H in a magnetic field of 0.8 and in a tube of radius 4, m = −1, odd in z: a lower bound from the local energy, built term by term

An electron moves at distance r from a charge 1 fixed at the origin, and at distance ρ from the z axis. A magnetic field of strength 0.8 is parallel to z. In the symmetric gauge, and with spin left out, it adds 0.8²/8 times the squared distance from the axis, and 0.8/2 times the angular momentum about it. A hard wall confines it to ρ ≤ 4. E is the lowest level with angular momentum −1 about the z axis that is odd in z. In atomic units
  H = −∇²/2 + V, with V = −1/r − 2/5 + 2ρ²/25.
A large variational calculation gives E ≈ 0.236104 (computed). The task is to prove a lower bound without a basis set.

The configurations are 0 ≤ ρ ≤ r with ρ ≤ 4. The lowest state is unique and has no nodes beyond those that its symmetry forces, so it is χ times a function of r and ρ, where χ = (x − iy)z. As ∇²χ = 0, ∇²(χf) = χΔf, where Δf = ∇²f + 2∇χ·∇f/χ. Then
  |∇r|² = 1, |∇ρ|² = 1, ∇r·∇ρ = ρ/r, Δr = 6/r, Δρ = 3/ρ.

The local energy of φ = χ exp(−S) is
  W = Hφ/φ = V + ΔS/2 − |∇S|²/2.
For any state ψ of this form, integration by parts gives ⟨ψ|H − W|ψ⟩ = ∫|∇ψ − ψ∇φ/φ|²/2 ≥ 0, so E ≥ inf W (Barta's inequality). Here S must be finite inside the region. It may have cusps, but no kink across a surface, which would add a delta function to W. W is concave in the coefficients of S, so optimizing them is a convex problem with one constraint for each configuration, and only a few constraints are active. Adding a multiple of f to S changes W at the rate Δf/2 − ∇S·∇f. It can raise the best bound by at most its coefficient times the sum of these rates, weighted by the active constraints' Lagrange multipliers. Limits are for ε → 0⁺. Where W diverges, the constraint is that its leading coefficient is not negative, and the rates are those of that coefficient. The rates use the printed coefficients. Multipliers and optimized values are only computed. The multipliers add up to 1, apart from those where W diverges, and negligible ones are left out. “Proved” means that W ≥ the bound, with its denominators cleared, was verified rigorously for all configurations by Bernstein subdivision. Proved bounds are rounded down, and the gaps and their percentages come from the bounds and E as printed.

Start with S = αr + β ln(16 − ρ²), for which
  W = (3α − 1)/r − α²/2 − 2/5 + 2ρ²/25 − 4β/(16 − ρ²) + 2αβρ²/(r(16 − ρ²)) − 2(β² + β)ρ²/(16 − ρ²)².
With β = −1 and α = 0.34, E ≥ −0.21 is proved, which leaves a gap of 0.45 to the computed E.
At the optimum, the active constraints are:
  (1) r = 5, ρ = 0 (along the axis): W = −α²/2 + 3α/5 − β/4 − 3/5, multiplier 0.56
  (2) r = 1/ε, ρ = 0 (far away, along the axis): W → −α²/2 − β/4 − 2/5, multiplier 0.44
  (3) r = 4, ρ = 4 − ε (at the wall, perpendicular to the axis): ε²W → −β²/2 − β/2, multiplier 0.5
Constraint (1) lies on ρ = 0, where
  W = (3α − 1)/r − α²/2 − β/4 − 2/5.

Each new term comes from a scan of simple ones, with constants sized from the variational wave function. Every candidate in turn is added, with all the coefficients roughly optimized, and one is picked by how much of the gap it closes, with a penalty for a long Δf. The other candidates shown are sampled afterwards, favouring those that gain, but leaving out any that beat it or nearly tie. Pairs of the candidates shown are tried too, though some may be skipped. A pair is kept only if it looks clearly better than those tried that include the term picked and have no tiny coefficient. The search also tries dropping a term that it added earlier, or changing any constant in it. These tries are reported only when they are adopted.

Round 1. About 55 candidates are tried for a term γf, including these:
  f = r²ρ²/(5 + r²), Δf = 8r²/(5 + r²) + 22ρ²/(5 + r²) − 30r²ρ²/(5 + r²)² + 8r⁴ρ²/(5 + r²)³.
  f = ρ, Δf = 3/ρ. It makes εW → 3γ/2 at r = 5 + ε, ρ = ε, so γ ≥ 0.
  f = ρ²/r, Δf = 8/r − 8ρ²/r³.
  f = ρ⁴/(1 + r)³, Δf = 24ρ²/(1 + r)³ − 42ρ⁴/(r(1 + r)⁴) + 12ρ⁴/(1 + r)⁵.
  f = ln(5 + ρ), Δf = 3/(ρ(5 + ρ)) − 1/(5 + ρ)². It makes εW → 3γ/10 at r = 5 + ε, ρ = ε, so γ ≥ 0.
  f = ρ⁴/(1 + r)⁴, Δf = 24ρ²/(1 + r)⁴ − 56ρ⁴/(r(1 + r)⁵) + 20ρ⁴/(1 + r)⁶.
  f = ρ², Δf = 8.
With all the coefficients optimized again:
  f | rates at (1), (2), (3) | weighted sum | best γ | bound
  r²ρ²/(5 + r²) | 3.3, 4, 0 | 3.6 | 0.17 | 0.13
  ρ | +∞, +∞, 0 | +∞ | 0.30 | 0.13
  ρ²/r | 0.8, 0, 0 | 0.45 | no gain (meaning under about 1% of what is left to gain)
  ρ⁴/(1 + r)³ | 0, 0, 0 | 0 | no gain
  ln(5 + ρ) | +∞, +∞, 0 | +∞ | 2.0 | 0.12
  ρ⁴/(1 + r)⁴ | 0, 0, 0 | 0 | no gain
  ρ² | 4, 4, 0 | 4 | 0.12 | 0.14
Keep ρ², so that S = αr + β ln(16 − ρ²) + γρ².
With γ = 0.12, β = −0.52 and α = 0.38, E ≥ 0.134 is proved, which leaves a gap of 0.10.
At the optimum, the active constraints are:
  (1) r = 2.06, ρ = 2.06 (perpendicular to the axis): multiplier 0.57
  (2) r = 1/ε, ρ = 0 (far away, along the axis): W → −α²/2 − β/4 + 4γ − 2/5, multiplier 0.3
  (3) r = 3.3, ρ = 3.3 (perpendicular to the axis): multiplier 0.13
Constraint (1) lies on r = ρ, where
  W = (3α − 1)/ρ + 4γ − 2/5 + 2ρ²/25 − 4β/(16 − ρ²) − 2βρ²/(16 − ρ²)² − (α + 2γρ − 2βρ/(16 − ρ²))²/2.

Round 2. About 55 candidates are tried for a term δf, including these:
  f = ρ³/(5 + r)², Δf = 15ρ/(5 + r)² − 24ρ³/(r(5 + r)³) + 6ρ³/(5 + r)⁴.
  f = ρ. It makes εW → 3δ/2 at r = 5 + ε, ρ = ε, so δ ≥ 0.
  f = ρ⁴/r, Δf = 24ρ²/r − 12ρ⁴/r³.
  f = ρ⁶, Δf = 48ρ⁴.
  f = ρ⁴/(1 + r)³.
  f = ρ³/(1 + r), Δf = 15ρ/(1 + r) − 12ρ³/(r(1 + r)²) + 2ρ³/(1 + r)³.
  f = ρ²/(5 + r), Δf = 8/(5 + r) − 10ρ²/(r(5 + r)²) + 2ρ²/(5 + r)³.
With all the coefficients optimized again:
  f | rates at (1), (2), (3) | weighted sum | best δ | bound
  ρ³/(5 + r)² | −0.042, 0, −0.49 | −0.088 | −0.96 | 0.201
  ρ | −0.33, +∞, −1.4 | +∞ | 0.082 | 0.156
  ρ⁴/r | −1.1, 0, −40 | −5.8 | −0.011 | 0.184
  ρ⁶ | 200, 0, −1500 | −81 | −0.000088 | 0.141
  ρ⁴/(1 + r)³ | −0.55, 0, −1.5 | −0.51 | −0.23 | 0.191
  ρ³/(1 + r) | −0.77, 0, −7.7 | −1.4 | −0.059 | 0.200
  ρ²/(5 + r) | −0.15, 0, −0.91 | −0.20 | −0.54 | 0.177
Keep ρ³/(5 + r)², so that S = αr + β ln(16 − ρ²) + γρ² + δρ³/(5 + r)².
With δ = −1, γ = 0.14, β = −0.7 and α = 0.486, E ≥ 0.199 is proved, which leaves a gap of 0.037.
At the optimum, the active constraints are:
  (1) r = 2.99, ρ = 1.88 (at 39° to the axis): multiplier 0.9
  (2) r = 3.5, ρ = 3.5 (perpendicular to the axis): multiplier 0.06
  (3) r = 1/ε, ρ = 0 (far away, along the axis): W → −α²/2 − β/4 + 4γ − 2/5, multiplier 0.04

Round 3. About 50 candidates are tried for a term ηf, including these:
  f = r², Δf = 14. It makes ε²W → −2η² at r = 1/ε, ρ = 0, so η = 0.
  f = ln(5 + r² − ρ²), Δf = 6/(5 + r² − ρ²) − 4r²/(5 + r² − ρ²)² + 4ρ²/(5 + r² − ρ²)².
  f = ln(50 + r² − ρ²), Δf = 6/(50 + r² − ρ²) − 4r²/(50 + r² − ρ²)² + 4ρ²/(50 + r² − ρ²)².
  f = ρ²/(20 + r²), Δf = 8/(20 + r²) − 22ρ²/(20 + r²)² + 8r²ρ²/(20 + r²)³.
  f = r/(1 + ρ²), Δf = 6/(r(1 + ρ²)) − 8r/(1 + ρ²)² − 4ρ²/(r(1 + ρ²)²) + 8rρ²/(1 + ρ²)³. It makes εW → −4η at r = 1/ε, ρ = 0, so η ≤ 0.
One more from the sample is left out, because its weighted sum of rates is unreliable.
With all the coefficients optimized again:
  f | rates at (1), (2), (3) | weighted sum | best η | bound
  ln(5 + r² − ρ²) | 0.011, 0.6, 0 | 0.046 | 0.14 | 0.205
  ln(50 + r² − ρ²) | 0.017, 0.06, 0 | 0.019 | 1.3 | 0.220
  ρ²/(20 + r²) | 0.0029, −0.31, 0 | −0.016 | −0.97 | 0.209
  r/(1 + ρ²) | 0.27, 0.17, −∞ | −∞ | no gain
Keep ln(50 + r² − ρ²), so that S = αr + β ln(16 − ρ²) + γρ² + δρ³/(5 + r)² + η ln(50 + r² − ρ²).
With η = 1.3, δ = −0.65, γ = 0.15, β = −0.62 and α = 0.356, E ≥ 0.2191 is proved, which leaves a gap of 0.017.
At the optimum, the active constraints are:
  (1) r = 4.7, ρ = 1.7 (at 21° to the axis): multiplier 0.57
  (2) r = 2.06, ρ = 1.76 (at 59° to the axis): multiplier 0.32
  (3) r = 5.76, ρ = 3.36 (at 36° to the axis): multiplier 0.07
  (4) r = 3.44, ρ = 3.44 (perpendicular to the axis): multiplier 0.04

Round 4. About 50 candidates are tried for a term ζf, including these:
  f = r²/(5 + r), Δf = 14/(5 + r) − 10r/(5 + r)² + 2r²/(5 + r)³.
  f = ρ⁶.
  f = ρ⁴/(10 + r)², Δf = 24ρ²/(10 + r)² − 28ρ⁴/(r(10 + r)³) + 6ρ⁴/(10 + r)⁴.
  f = ρ⁴/(5 + r)², Δf = 24ρ²/(5 + r)² − 28ρ⁴/(r(5 + r)³) + 6ρ⁴/(5 + r)⁴.
  f = ρ²/(1 + r), Δf = 8/(1 + r) − 10ρ²/(r(1 + r)²) + 2ρ²/(1 + r)³.
With all the coefficients optimized again:
  f | rates at (1), (2), (3), (4) | weighted sum | best ζ | bound
  r²/(5 + r) | −0.0454, 0.350, −0.768, −0.805 | 0.00016 | no gain
  ρ⁶ | 140, 140, −1900, −2900 | −120 | −0.000089 | 0.2267
  ρ⁴/(10 + r)² | 0.0896, 0.0950, −0.609, −1.15 | −0.0072 | −0.075 | 0.2200
  ρ⁴/(5 + r)² | 0.203, 0.228, −1.27, −2.83 | −0.013 | −0.031 | 0.2200
  ρ²/(1 + r) | 0.246, −0.123, −1.13, −1.90 | −0.054 | −0.038 | 0.2209
Keep ρ⁶, so that S = αr + β ln(16 − ρ²) + γρ² + δρ³/(5 + r)² + η ln(50 + r² − ρ²) + ζρ⁶.
With ζ = −0.00009, η = 1.4, δ = −0.6, γ = 0.129, β = −0.971 and α = 0.35, E ≥ 0.2262 is proved, which leaves a gap of 0.0099.
At the optimum, the active constraints are:
  (1) r = 4.75, ρ = 2.05 (at 26° to the axis): multiplier 0.62
  (2) r = 1.84, ρ = 1.84 (perpendicular to the axis): multiplier 0.31
  (3) r = 7.9, ρ = 0.9 (at 7° to the axis): multiplier 0.05
  (4) r = 3.65, ρ = 3.65 (perpendicular to the axis): multiplier 0.02

Round 5. Try other constants in the term ρ³/(5 + r)², written as ρ³/(k + r)²:
  k = 1: 0.2251
  k = 2: 0.2282
  k = 10: 0.2185
  k = 30: 0.2063
Keep k = 2, so that S = αr + β ln(16 − ρ²) + γρ² + δρ³/(2 + r)² + η ln(50 + r² − ρ²) + ζρ⁶.
With ζ = −0.0001, η = 1.3, δ = −0.24, γ = 0.126, β = −0.972 and α = 0.347, E ≥ 0.228 is proved, which leaves a gap of 0.0081.
At the optimum, the active constraints are:
  (1) r = 2.23, ρ = 1.49 (at 42° to the axis): multiplier 0.42
  (2) r = 4.58, ρ = 2.65 (at 35° to the axis): multiplier 0.41
  (3) r = 9, ρ = 0.3 (at 2° to the axis): multiplier 0.16
  (4) r = 3.65, ρ = 3.65 (perpendicular to the axis): multiplier 0.01

Round 6. About 50 candidates are tried for a term κf, including these:
  f = ρ²/(50 + r²), Δf = 8/(50 + r²) − 22ρ²/(50 + r²)² + 8r²ρ²/(50 + r²)³.
  f = r². It makes ε²W → −2κ² at r = 1/ε, ρ = 0, so κ = 0.
  f = ρ³/(5 + r), Δf = 15ρ/(5 + r) − 12ρ³/(r(5 + r)²) + 2ρ³/(5 + r)³.
  f = ρ⁴/(5 + r)³, Δf = 24ρ²/(5 + r)³ − 42ρ⁴/(r(5 + r)⁴) + 12ρ⁴/(5 + r)⁵.
  f = ρ⁴/(1 + r)³.
With all the coefficients optimized again:
  f | rates at (1), (2), (3), (4) | weighted sum | best κ | bound
  ρ²/(50 + r²) | 0.0274, −0.0377, 0.0300, −0.276 | −0.0019 | −1.2 | 0.2303
  ρ³/(5 + r) | 0.75, −0.73, 0.16, −11 | −0.069 | −0.018 | 0.2292
  ρ⁴/(5 + r)³ | 0.033, −0.015, 0.00039, −0.60 | 0.0018 | no gain
  ρ⁴/(1 + r)³ | 0.26, −0.067, 0.0011, −2.8 | 0.054 | 0.063 | 0.2307
Keep ρ⁴/(1 + r)³, so that S = αr + β ln(16 − ρ²) + γρ² + δρ³/(2 + r)² + η ln(50 + r² − ρ²) + ζρ⁶ + κρ⁴/(1 + r)³.
With κ = 0.063, ζ = −0.000113, η = 1.3, δ = −0.305, γ = 0.1252, β = −1 and α = 0.3442, E ≥ 0.2304 is proved, which leaves a gap of 0.0057.

In all, S = 0.3442r − ln(16 − ρ²) + 0.1252ρ² − 0.305ρ³/(2 + r)² + 1.3 ln(50 + r² − ρ²) − 0.000113ρ⁶ + 0.063ρ⁴/(1 + r)³
gives E ≥ 0.2304. The gap is 1.3% of the first one. Optimized, all the terms give 0.2307, and leaving out one that was added earlier would give:
  without ρ²: −0.21
  without ρ³/(2 + r)²: 0.2172
  without ln(50 + r² − ρ²): 0.212
  without ρ⁶: 0.2191